Casimir inequalities for a spin-½ Heisenberg strip with four sites, one pentagon and one pendant spin per cell

Each cell n ∈ ℤ has spins aₙ, bₙ, cₙ and dₙ of length ½ (ħ = 1), and

H = Σₙ [aₙ·bₙ + aₙ·cₙ + cₙ·bₙ₊₁ + bₙ·aₙ₊₁ + cₙ·dₙ].

Bound the ground-state energy per cell, e, in exact rationals by adding angular momenta.

Bounds and percentage ranges are rounded outwards (lower ends down, upper ends up). The gap and percentages come from the printed bounds.

Averaged over n, let x = ⟨aₙ·bₙ⟩, y = ⟨aₙ·cₙ + cₙ·bₙ₊₁⟩/2, z = ⟨bₙ·aₙ₊₁⟩ and u = ⟨cₙ·dₙ⟩, so that e = x + 2y + z + u. A block here is two groups of spins, with one coupling inside each and one between them. The pairs in a group of total length A add up to [A(A + 1) − Σs(s + 1)]/2, and groups of lengths A ≥ B have a scalar product in [−B(A + 1), AB]. A block's lowest level, averaged over its images under the lattice's symmetries, is a linear inequality on the means, and a linear program combines these.

Single bonds give x ≥ −3/4, y ≥ −3/4, z ≥ −3/4 and u ≥ −3/4, so e ≥ −3/4 − 3/2 − 3/4 − 3/4 = −15/4 = −3.75.

Blocks of three spins:
- b₁·(a₁ + a₂) ≥ −½×(1 + 1), so x + z ≥ −1 (the last optimum had −3/2).
- c₁·(a₁ + b₂) ≥ −½×(1 + 1), so y ≥ −1/2 (was −3/4).
- c₁·(a₁ + d₁) ≥ −½×(1 + 1), so y + u ≥ −1 (was −3/2).
Then e = (x + z) + y + (y + u) ≥ −1 − 1/2 − 1 = −5/2 = −2.5. An optimal point is x = −1/2, y = −1/2, z = −1/2, u = −1/2.

Blocks of four spins:
- a₂·(b₁ + b₂ + c₂) ≥ −½×(3/2 + 1), so x + y + z ≥ −5/4 (was −3/2).
Then e = (x + y + z) + (y + u) ≥ −5/4 − 1 = −9/4 = −2.25. An optimal point is x = −1/4, y = −1/4, z = −3/4, u = −3/4. Such blocks of five or six gain nothing in x, y, z and u alone.

Bring in the uncoupled p = ⟨aₙ·dₙ + dₙ·bₙ₊₁⟩/2, q = ⟨aₙ·aₙ₊₁ + bₙ·bₙ₊₁⟩/2 and r = ⟨aₙ·bₙ₊₁⟩, which must cancel in the end:
- (a₁ + b₁ + a₂)² ≥ 3/4 (spin ½ or more) puts its three pairs' sum at or above (3/4 − 3×3/4)/2, so x + z + q ≥ −3/4.
- With a₁ + b₁ of length 0 or 1, −2 b₂·(a₁ + b₁) + a₁·b₁ is at least 0 − 3/4 = −3/4 or −1 + 1/4 = −3/4, so x − 2q − 2r ≥ −3/4.
- With a₁ + d₁ + b₂ of length ½ or 3/2, 3 c₁·(a₁ + d₁ + b₂) + a₁·d₁ + a₁·b₂ + d₁·b₂ is at least −9/4 − 3/4 = −3 or −15/4 + 3/4 = −3, so 6y + 3u + 2p + r ≥ −3.
- With a₁ + b₂ of length 0 or 1, −2 d₁·(a₁ + b₂) + a₁·b₂ is at least 0 − 3/4 = −3/4 or −1 + 1/4 = −3/4, so −4p + r ≥ −3/4.
Then e = (1/4)(x + z) + (1/2)(x + z + q) + (1/4)(x − 2q − 2r) + (1/3)(6y + 3u + 2p + r) + (1/4)z + (1/6)(−4p + r) ≥ −1/4 − 3/8 − 3/16 − 1 − 3/16 − 1/8 = −17/8 = −2.125. An optimal point is x = −1/4, y = −1/4, z = −3/4, u = −5/8, p = 3/16, q = 1/4, r = 0.

Bring in the uncoupled t = ⟨bₙ·dₙ + dₙ·aₙ₊₁⟩/2, which must cancel in the end:
- With b₁ + a₂ of length 0 or 1, −2 d₁·(b₁ + a₂) + b₁·a₂ is at least 0 − 3/4 = −3/4 or −1 + 1/4 = −3/4, so z − 4t ≥ −3/4.
- With d₁ + a₂ of length 0 or 1, −2 a₁·(d₁ + a₂) + d₁·a₂ is at least 0 − 3/4 = −3/4 or −1 + 1/4 = −3/4, so −2p − 2q + t ≥ −3/4.
Then e = (4/5)(x + z + q) + (1/5)(x − 2q − 2r) + (1/3)(6y + 3u + 2p + r) + (3/20)z + (1/20)(z − 4t) + (1/5)(−2p − 2q + t) + (1/15)(−4p + r) ≥ −3/5 − 3/20 − 1 − 9/80 − 3/80 − 3/20 − 1/20 = −21/10 = −2.1. An optimal point is x = −3/20, y = −9/40, z = −3/4, u = −3/4, p = 9/40, q = 3/20, r = 3/20, t = 0.

All two-group blocks of up to six among seven consecutive spins (ordered a₁, b₁, c₁, d₁, a₂, …), with 16 unknowns, stay at −21/10. The uncoupled p, q, r and t were picked with hindsight, by trying subsets of the means in this program's certificate.

From above, take products of blocks in which two groups at full length are coupled to their least total spin. The projection theorem gives the moments, and a bond between blocks has their product. Periods of 1 and 2 cells were searched.
- Single spins, repeated every cell: point a₁, c₁ up and b₁, d₁ down. Then x = −1/4, y = (1/4 − 1/4)/2 = 0, z = −1/4 and u = −1/4, so e ≤ −3/4 = −0.75.
- Pairs, repeated every cell: couple a₁ with b₁ to a singlet, so that ⟨a₁·b₁⟩ = −3/4; likewise c₁ with d₁. Then x = −3/4, y = 0, z = 0 and u = −3/4, so e ≤ −3/2 = −1.5.
- Up to five spins: nothing lower was found.

Numerically, locally translation-invariant density matrices on 11 spins certify e ≥ −1.844 (0.9 s for the best cluster tried), and a matrix-product state of bond dimension 32 certifies e ≤ −1.825 (1 s). The gap between the rational bounds −21/10 and −3/2 is 0.600, about 33% of |e| ≈ 1.825. By the numerical bounds, the rational lower bound's own error is 42 to 46% of that gap.

The matrix-product state has x = −0.220, y = −0.219, z = −0.537, u = −0.630, p = 0.160, q = 0.125, r = 0.018 and t = −0.014 (uncertified). Its excess over −21/10 is the sum of each inequality's slack times its multiplier:

inequality | slack | multiplier | product
x + z + q ≥ −3/4 | 0.118 | 4/5 | 0.094
x − 2q − 2r ≥ −3/4 | 0.244 | 1/5 | 0.049
6y + 3u + 2p + r ≥ −3 | 0.134 | 1/3 | 0.045
z ≥ −3/4 | 0.213 | 3/20 | 0.032
z − 4t ≥ −3/4 | 0.269 | 1/20 | 0.013
−2p − 2q + t ≥ −3/4 | 0.166 | 1/5 | 0.033
−4p + r ≥ −3/4 | 0.128 | 1/15 | 0.009

These products, from the rounded means, add up to 0.275.

With coupling J on the u bonds, e = x + 2y + z + Ju. Keep to coupled pairs. Other blocks then matter too:
- c₁·(a₁ + d₁ + b₂) ≥ −½×(3/2 + 1), so 2y + u ≥ −5/4.

J | optimal x, y, z, u | e ≥
0 to 1/2 | −1/4, −1/2, −1/2, −1/4 | −7/4 − (1/4)J
1/2 to 4 | −1/4, −1/4, −3/4, −3/4 | −3/2 − (3/4)J